Is there a gap in a qutrit chain with the moves 01 ↔ 10 and 02 ↔ 20?

Each site of an infinite chain has the states |0⟩, |1⟩, |2⟩, and H = Σhᵢ, where hᵢ acts on 2 consecutive sites as P₁ + P₂ + P₃, with orthogonal projectors on
P₁: |01⟩ − 2|10⟩
P₂: |02⟩ + |20⟩
P₃: the span of |11⟩, |21⟩
Bound Δ, the infimum of the positive spectrum over all finite defects and domain walls between zero-energy states.

Lower bounds on the levels εₘ are rounded down.

The moves conserve the counts N(1) and N(2). Up to period 3, the repeating patterns on which no term acts are 0 and 2.

On 3 sites, h₁+h₂ splits the strings on which it acts into connected classes:
001 010 100: [[1,−2,0], [−2,5,−2], [0,−2,4]]/5, eigenvalues 0, 3/5, 7/5
002 020 200 (and 1 more with this spectrum): [[1,1,0], [1,2,1], [0,1,1]]/2, eigenvalues 0, 1/2, 3/2
011 101 110: [[6,−2,0], [−2,5,−2], [0,−2,9]]/5, eigenvalues 3/5, 7/5, 2
012 102 120: [[2,−4,0], [−4,13,5], [0,5,5]]/10, characteristic polynomial x(5x² − 10x + 3), eigenvalues 0, (5 − √10)/5, (5 + √10)/5
021 201 210: [[15,5,0], [5,7,−4], [0,−4,18]]/10, characteristic polynomial (x − 2)(5x² − 10x + 3), eigenvalues (5 − √10)/5, (5 + √10)/5, 2
111 (and 1 more with this spectrum): 2
112 (and 3 more with this spectrum): 1

Lower bounds. Let εₘ be the least nonzero level of m consecutive terms with open ends. Terms more than 1 apart commute, so their products are ≥ 0, and ‖h‖ ≤ 1. Squaring the block and adding its translates, as Knabe did, then gives Δ ≥ (mεₘ − 1)/(m − 1), which no length below makes positive. A semidefinite program also looks for a γ for which H² − γH splits into positive m-term pieces and positive distant products, so Δ ≥ γ.
m | largest matrix | εₘ ≥ | in the class of | unknowns in the program | γ | seconds
2 | 3 | 0.3675 | 012 | 4 | fails (≈ −0.086) | 0.03
3 | 6 | 0.1761 | 0021 | 30 | fails (≈ −0.0060) | 0.06
4 | 10 | 0.0990 | 00021 | 170 | fails (≈ −0.0012) | 0.1
5 | 20 | 0.0620 | 000021 | – | not run | 0.1
6 | 35 | 0.0420 | 0000021 | – | not run | 0.3
7 | 70 | 0.0302 | 00000021 | – | not run | 0.7

Upper bounds. H maps a finite defect in such patterns only to other shapes and positions of it, and any positive level among these is at least Δ (z is the Bloch phase per step, tried at ±1). A search of hundreds of defects for low levels gave these examples:
- …000 1 000… only hops, in steps of 1. On it 5H = 5 − 2z − 2z⁻¹. At z = 1 this is 1/5.
- …000 2 000… only hops, in steps of 1. On it 2H = 2 + z + z⁻¹. Its rank is 0 at z = −1 but 1 at z = 1. So a band rises continuously from zero, as about 0.50 times the squared change in wave number.

Hence Δ = 0, and no block of any length could give a positive bound.